Entropy of a five-state model with exclusions on the square lattice

Each site of the infinite square lattice is in one of the states a, b, c, d, e. Nearest neighbours must form one of the pairs aa, ab, ac, ad, bb, ce, de, in either order. All allowed configurations have weight 1. Bound κ = lim Z^(1/N), where Z sums these weights on a rectangle of N sites with free boundaries. The entropy per site is ln κ.

Bounds are rounded outwards (lower ones down, upper ones up). Gaps and percentages come from the printed numbers.

Let λₙ and μₙ be the growth factors of Z per row on an open strip and on a cylinder, with rows of n sites. Building Z column by column instead uses a matrix S that is symmetric, because the weights are mirror symmetric. Rayleigh's principle for S, with half of a strip as trial vector, gives κ^(n−m) ≥ λₙ/λₘ for odd m < n, and tr Sⁿ gives κⁿ ≤ μₙ for even n (Calkin–Wilf).

Each growth factor is the top eigenvalue of a transfer matrix T. Rows equivalent under spatial symmetry or exchanging c with d form one class, as do those joined by a slash, which continue alike. Entry (i, j) sums the weights of all rows of class j that can follow one of class i. Rows that are forbidden, or that nothing can follow, are left out.

Strip of 1, on a, b, c, e: T = [1 1 2 0; 1 1 0 0; 1 0 0 1; 0 0 2 0] has the characteristic factor x³ − 2x² − 4x + 6, so λ₁ ≈ 2.6554.
Strip of 2, on aa, ab, ac, bb, ce: T = [1 2 4 1 0; 1 2 2 1 0; 1 1 2 0 2; 1 2 0 1 0; 0 0 2 0 2] maps (39, 30, 26, 21, 14) to (224, 172, 149, 120, 80), so 120/21 ≤ λ₂ ≤ 224/39. Numerically, λ₂ ≈ 5.7313. Closing it changes nothing, so μ₂ = λ₂.
Strip of 3, on aaa, aab, aac, aba, abb, aca, ace, bab, bac, bbb, cac/cad, cec/ced, ece: T = [1 2 4 1 2 2 0 1 4 1 4 0 0; 1 2 2 1 2 2 0 1 2 1 0 0 0; 1 1 2 1 1 2 2 0 0 0 0 0 0; 1 2 4 1 2 0 0 1 4 1 4 0 0; 1 2 2 1 2 0 0 1 2 1 0 0 0; 1 2 4 0 0 0 0 1 4 0 4 4 0; 0 0 2 0 0 0 0 0 2 0 4 4 0; 1 2 0 1 2 2 0 1 0 1 0 0 0; 1 1 0 1 1 2 2 0 0 0 0 0 0; 1 2 0 1 2 0 0 1 0 1 0 0 0; 1 0 0 1 0 2 4 0 0 0 0 0 2; 0 0 0 0 0 2 4 0 0 0 0 0 2; 0 0 0 0 0 0 0 0 0 0 4 4 0] maps (39, 28, 20, 34, 23, 30, 15, 22, 17, 17, 17, 11, 9) to (490, 348, 254, 430, 288, 377, 186, 274, 214, 214, 211, 138, 112), so 186/15 ≤ λ₃ ≤ 254/20. Numerically, λ₃ ≈ 12.542.
Cylinder of 3, on aaa, aab, aac, abb, bbb: T = [1 3 6 3 1; 1 3 4 3 1; 1 2 4 1 0; 1 3 2 3 1; 1 3 0 3 1] has the characteristic factor x³ − 12x² + 16x + 32, so μ₃ ≈ 10.103.
Cylinder of 4, on aaaa, aaab, aaac, aabb, abab, abac, abbb, acac/acad, acec/aced, bbbb, cece/cede: T = [1 4 8 4 2 8 4 8 0 1 0; 1 4 6 4 2 6 4 4 0 1 0; 1 3 6 2 1 4 1 4 4 0 0; 1 4 4 4 2 4 4 0 0 1 0; 1 4 4 4 2 4 4 4 0 1 0; 1 3 4 2 1 4 1 4 4 0 0; 1 4 2 4 2 2 4 0 0 1 0; 1 2 4 0 1 4 0 4 8 0 4; 0 0 2 0 0 2 0 4 8 0 4; 1 4 0 4 2 0 4 0 0 1 0; 0 0 0 0 0 0 0 4 8 0 4] maps (21, 17, 13, 13, 15, 12, 11, 12, 7, 9, 5) to (520, 422, 326, 324, 372, 300, 274, 294, 174, 224, 124), so 294/12 ≤ μ₄ ≤ 326/13. Numerically, μ₄ ≈ 24.859.

Each eigenvalue lies between a Rayleigh quotient and the largest ratio (Tv)ᵢ/vᵢ of a positive vector (Collatz–Wielandt), and what follows uses those enclosures unrounded, or the exact values. The table takes the best m, and gives the least gap so far in ln κ over the entropy, Δ ≈ 0.789 per site. The time at n = 5 includes finding μ₅.
n | m | κ ≥ | κ ≤ | gap/Δ | time
2 | 1 | 2.1583 | 2.3941 | 13% | <0.01 s
3 | 1 | 2.1732 | – | 12% | <0.01 s
4 | 3 | 2.1942 | 2.2330 | 2.2% | 0.02 s
5 | 3 | 2.1956 | – | 2.1% | 0.06 s
6 | 5 | 2.1983 | 2.2100 | 0.67% | 0.6 s
7 | 5 | 2.1987 | – | 0.65% | 0.8 s
8 | 7 | 2.1995 | 2.2038 | 0.25% | 18 s

Parity matters here: μ₃^(1/3) = 2.162 is below κ. The trial vector may also weight the states a, b, c, d, e along each side of the strip: (6, 5, 4, 4, 3) lifts √(λ₃/λ₁) from 2.1732 to 2.1981, and (8, 7, 6, 5, 6) lifts √(λ₅/λ₃) from 2.1956 to 2.2000.

Altogether 2.2000 ≤ κ ≤ 2.2038, so 0.7884 ≤ ln κ ≤ 0.7902. Averaging each interaction independently, like Pauling, gives κ ≈ 5 × (12/25)² = 1.1520, whose logarithm lies 82% of Δ below the lower bound.